A characteristic polynomial for the quantum dimer model on a graph of ten sites and 17 bonds

The bonds ⟨ij⟩ are 1–2, 1–3, 2–3, 2–4, 2–5, 3–4, 3–6, 3–7, 3–8, 4–5, 5–7, 5–8, 5–9, 5–10, 6–10, 7–8, 8–9. The states are the coverings of all sites by disjoint bonds. Each way of re-pairing two dimers has amplitude −t, and adds v to the energy of the covering that allows it. Enclose the lowest eigenvalue E₀ for
  (a) t = 3; v = −2
  (b) t = 1; v = −3
  (c) t = 1; v = −2
  (d) t = 2; v = −3

Bounds are rounded outwards (lower ones down, upper ones up). Percentages come from the rounded numbers as printed.

(a) No off-diagonal element is positive, so by Perron–Frobenius some ground state is nonnegative and has every symmetry. Up to the site permutation (1 9)(2 8)(3 5)(4 7)(6 10), the amplitudes (with their weights) are ψ₁ on [1–2 3–4 5–7 6–10 8–9] (1), ψ₂ on [1–2 3–4 5–9 6–10 7–8] (2), ψ₃ on [1–2 3–7 4–5 6–10 8–9] (1), ψ₄ on [1–3 2–4 5–9 6–10 7–8] (1). The weight w counts the configurations that share an amplitude. H is symmetric for the squared norm Σ wψ², and ⟨H⟩ = Σ wψ(Hψ)/Σ wψ². On the amplitudes, H acts as
  (Hψ)₁ = −6ψ₁ − 6ψ₂ − 3ψ₃
  (Hψ)₂ = −3ψ₁ − 4ψ₂ − 3ψ₄
  (Hψ)₃ = −3ψ₁ − 2ψ₃
  (Hψ)₄ = −6ψ₂ − 4ψ₄
The sums of the principal minors, size by size, are −6 − 4 − 2 − 4 = −16; 6 + 3 + 24 + 8 − 2 + 8 = 47; 24 + 84 − 12 + 4 = 100; −150. So q(x) = det(x − H) = x⁴ + 16x³ + 47x² − 100x − 150.

Expand about a whole number just below the spectrum: q(−12 + u) = u⁴ − 32u³ + 335u² − 1228u + 906. The roots u are real because H is Hermitian, and positive because the signs alternate. With cₖ the coefficient of uᵏ, Σ 1/u = −c₁/c₀ and Σ 1/u² = (c₁² − 2c₀c₂)/c₀², and each sum exceeds the term of the lowest root. Σ 1/u = 614/453 gives E₀ ≥ −11.2623 (Newton's step), and Σ 1/u² = (1228² − 2·906·335)/906² gives E₀ ≥ −12 + 906/√900964 ≥ −11.0456. The quotient of the sums is a weighted mean of the roots, so E₀ ≤ −12 + 1228·906/900964 ≤ −10.7651. The trial state ψ = (9, 6, 3, 5) has Hψ = (−99, −66, −33, −56) and ⟨H⟩ = (−891 − 792 − 99 − 280)/(81 + 72 + 9 + 25) = −2062/187 ≤ −11.0267.

Hence −11.0456 ≤ E₀ ≤ −11.0267, a gap of 0.38% of the trial energy's depth below the best unsymmetrized configuration (at −6). Numerically (uncertified) E₀ ≈ −11.0274, so the lower bound has 96% of the slack.

(b) Now
  (Hψ)₁ = −9ψ₁ − 2ψ₂ − ψ₃
  (Hψ)₂ = −ψ₁ − 6ψ₂ − ψ₄
  (Hψ)₃ = −ψ₁ − 3ψ₃
  (Hψ)₄ = −2ψ₂ − 6ψ₄
The minors add to −9 − 6 − 3 − 6 = −24; 52 + 26 + 54 + 18 + 34 + 18 = 202; −150 − 294 − 156 − 102 = −702; 848. So q(x) = x⁴ + 24x³ + 202x² + 702x + 848.

Now q(−10 + u) = u⁴ − 16u³ + 82u² − 138u + 28. Σ 1/u = 69/14 gives E₀ ≥ −9.7972, and Σ 1/u² = (138² − 2·28·82)/28² gives E₀ ≥ −10 + 28/√14452 ≥ −9.7671. Their quotient gives E₀ ≤ −10 + 138·28/14452 ≤ −9.7326. The trial state ψ = (7, 2, 1, 1) has Hψ = (−68, −20, −10, −10) and ⟨H⟩ = (−476 − 80 − 10 − 10)/(49 + 8 + 1 + 1) = −576/59 ≤ −9.7627.

Hence −9.7671 ≤ E₀ ≤ −9.7627, a gap of 0.58% of the trial energy's depth below the best unsymmetrized configuration (at −9). Numerically E₀ ≈ −9.76604, so the upper bound has 76% of the slack.

(c) Now
  (Hψ)₁ = −6ψ₁ − 2ψ₂ − ψ₃
  (Hψ)₂ = −ψ₁ − 4ψ₂ − ψ₄
  (Hψ)₃ = −ψ₁ − 2ψ₃
  (Hψ)₄ = −2ψ₂ − 4ψ₄
The minors add to −6 − 4 − 2 − 4 = −16; 22 + 11 + 24 + 8 + 14 + 8 = 87; −40 − 76 − 44 − 28 = −188; 138. So q(x) = x⁴ + 16x³ + 87x² + 188x + 138.

Now q(−8 + u) = u⁴ − 16u³ + 87u² − 180u + 106. Σ 1/u = 90/53 gives E₀ ≥ −7.4112, and Σ 1/u² = (180² − 2·106·87)/106² gives E₀ ≥ −8 + 106/√13956 ≥ −7.1028. Their quotient gives E₀ ≤ −8 + 180·106/13956 ≤ −6.6328. The trial state ψ = (10, 4, 2, 3) has Hψ = (−70, −29, −14, −20) and ⟨H⟩ = (−700 − 232 − 28 − 60)/(100 + 32 + 4 + 9) = −204/29 ≤ −7.0344.

Hence −7.1028 ≤ E₀ ≤ −7.0344, a gap of 6.6% of the trial energy's depth below the best unsymmetrized configuration (at −6). Numerically E₀ ≈ −7.0386, so the lower bound has 94% of the slack.

(d) Now
  (Hψ)₁ = −9ψ₁ − 4ψ₂ − 2ψ₃
  (Hψ)₂ = −2ψ₁ − 6ψ₂ − 2ψ₄
  (Hψ)₃ = −2ψ₁ − 3ψ₃
  (Hψ)₄ = −4ψ₂ − 6ψ₄
The minors add to −9 − 6 − 3 − 6 = −24; 46 + 23 + 54 + 18 + 28 + 18 = 187; −114 − 204 − 138 − 84 = −540; 500. So q(x) = x⁴ + 24x³ + 187x² + 540x + 500.

Now q(−12 + u) = u⁴ − 24u³ + 187u² − 492u + 212. Σ 1/u = 123/53 gives E₀ ≥ −11.5692, and Σ 1/u² = (492² − 2·212·187)/212² gives E₀ ≥ −12 + 212/√162776 ≥ −11.4746. Their quotient gives E₀ ≤ −12 + 492·212/162776 ≤ −11.3592. The trial state ψ = (8, 4, 2, 3) has Hψ = (−92, −46, −22, −34) and ⟨H⟩ = (−736 − 368 − 44 − 102)/(64 + 32 + 4 + 9) = −1250/109 ≤ −11.4678.

Hence −11.4746 ≤ E₀ ≤ −11.4678, a gap of 0.28% of the trial energy's depth below the best unsymmetrized configuration (at −9). Numerically E₀ ≈ −11.46912, so the lower bound has 81% of the slack.